²⁹Al in the d5/2–s1/2–d3/2 shell model with a Gaussian force, spin 5/2

²⁹Al is modelled as five protons and eight neutrons outside an inert ¹⁶O core, in the finite basis of the orbits 0d5/2, 1s1/2 and 0d3/2 at ε = 0, 0.9 and 5.1 MeV. They interact only through the force v exp(−r₁₂²/(0.6 b)²), for oscillator orbitals of length b, with v = −60, −60, 12 and 12 MeV in triplet-even, singlet-even, triplet-odd and singlet-odd states. Bound E, the lowest of the 7,374 levels with spin I = 5/2.

Bounds are rounded outwards (lower ones down, upper ones up). Gaps come from the printed numbers, and each set of other percentages is rounded to sum to 100%, counting any unlisted rest.

Diagonal elements of the interaction V, in MeV:
d5/2–d5/2, J = 0…5: −1.99, −1.05, −0.47, −0.71, −0.23, −1.36
d5/2–s1/2, J = 2, 3: −0.43, −1.19 (T = 0) and −0.68, 0.09 (T = 1)
d5/2–d3/2, J = 1…4: −2.49, −1.13, −0.60, −1.36 (T = 0) and 0.15, −0.18, 0.06, −1.08 (T = 1)
s1/2–s1/2, J = 0, 1: −1.68, −1.68
s1/2–d3/2, J = 1, 2: −1.19, −0.68 (T = 0) and 0.09, −0.43 (T = 1)
d3/2–d3/2, J = 0…3: −1.27, −0.85, −0.27, −1.13
Between J = 0 pairs in d5/2, s1/2, d3/2, V ≈ [−1.99, −0.66, −1.75; −0.66, −1.68, −0.54; −1.75, −0.54, −1.27].

Average over all determinants of protons (d5/2)⁵, neutrons (d5/2)⁶ (s1/2)². Pair counts times means of the unrounded V, isospin 0 then 1, are 17.5·(−1.1006) + 37.5·(−0.4263) for d5/2–d5/2, 5·(−0.8729) + 17·(−0.2342) for d5/2–s1/2 and 1·(−1.6831) for s1/2–s1/2. With Σε = 1.8, this centroid, taken without regard to spin, is −43.48.

H is the sum over 78 pairs of V + (ε₁ + ε₂)/12, whose lowest eigenvalues, with their (J, T), are at least −3.494 (0, 1), −3.471 (1, 0), −1.819 (3, 0) and −1.677 (2, 1). So E ≥ 78·(−3.494) ≥ −272.54. By Sasaki's bound one pair state holds at most (13 − 1)/2 = 6 pairs, so filling the multiplets gives E ≥ 18·(−3.494) + 18·(−3.471) + 42·(−1.819) ≥ −201.77.

Minimizing ⟨H⟩ over two-body density matrices that obey necessary conditions gives a lower bound. Coupled to good angular momentum, the matrix has 63 entries, with ⟨I²⟩ = 35/4 (which fixes the spin only on average) and ⟨T²⟩ ≥ 15/4. D, Q and G require ⟨O†O⟩ ≥ 0 for O = aa, a†a† and a†a, and T1 and T2 require ⟨O†O + OO†⟩ ≥ 0 for a†a†a† and a†a†a, in blocks labelled by the rank and isospin of O. Where a row's optimum clearly violates a block not yet imposed, one is named. The last row gives up isospin averaging, to fix exactly Z = 5 valence protons.
conditions | blocks, largest size | E ≥ | gap | violated eigenvalue | time
D | 10, 5 | −195.30 | 4735% | G(1, 0): −12 | 30 ms
DQ | 20, 5 | −138.24 | 2918% | G(1, 0): −4.5 | 50 ms
DG | 22, 8 | −53.37 | 215% | Q(3, 0): −0.21 | 80 ms
DQG | 32, 8 | −52.05 | 173% | T2(3/2, 1/2): −0.18 | 80 ms
+T1 | 45, 22 | −50.96 | 138% | T2(3/2, 1/2): −0.10 | 0.2 s
+T2 | 60, 66 | −49.78 | 101% | – | 0.9 s
+sharp Z | 64, 130 | −47.92 | 41% | – | 14 s
From above, diagonalization (34,971 states, 5 s) gives −46.62. So −47.92 ≤ E ≤ −46.62 MeV, with the lower bound from the +sharp Z row, whose own certificate isn't printed. Gaps to that upper bound are shares of 3.14 MeV, the trial state's gain below the centroid.

In the trial state, the DQG certificate's squares make up its gap of 5.43 MeV (G 77%, Q 19%, D 4%). Of its 12 G blocks, these matter most. Listed, from unrounded values, are the lowest eigenvalue at the DQ optimum, the MeV lost if the block is dropped, its squares' value in the trial state, and the main transitions in its leading square.
block | eigenvalue | loss | value | transitions
(1, 0) | −4.50 | 14 | 0.36 | 58% d3/2→d5/2, 17% d3/2→d3/2, 12% s1/2→s1/2
(1, 1) | −1.93 | 4.9 | 1.66 | 53% d3/2→d5/2, 16% d5/2→d5/2, 12% s1/2→s1/2
(3, 0) | −3.70 | 2.6 | 0.86 | 64% d3/2→d5/2, 19% d3/2→d3/2, 8% s1/2→d5/2
(2, 0) | −4.08 | 1.8 | 0.54 | 56% d3/2→s1/2, 15% s1/2→d5/2, 12% d3/2→d5/2
(2, 1) | −1.04 | 0.86 | 0.61 | 26% d3/2→s1/2, 23% d3/2→d5/2, 19% d3/2→d3/2
(4, 0) | −1.93 | 0.077 | 0.12 | 81% d3/2→d5/2, 17% d5/2→d3/2

The orbits' occupations (uncertified), and the number of pairs in the fullest J = 0 isotriplet:
optimum | d5/2 | s1/2 | d3/2 | pairs
DQ | 6.72 | 2.00 | 4.28 | 35.01
DQG | 8.64 | 2.64 | 1.72 | 2.48
+T1 | 8.87 | 2.64 | 1.48 | 2.71
+T2 | 9.15 | 2.80 | 1.05 | 2.82
diagonalization | 9.58 | 2.90 | 0.52 | 2.59

With ⟨H⟩ ≤ −46.62 added, the last rung proves that the lowest state has, on average, 7.99 to 10.65 nucleons in d5/2, 1.36 to 3.97 in s1/2 and 0.12 to 1.86 in d3/2. So d5/2 holds at least 0.35 fewer than the 11 of simple filling.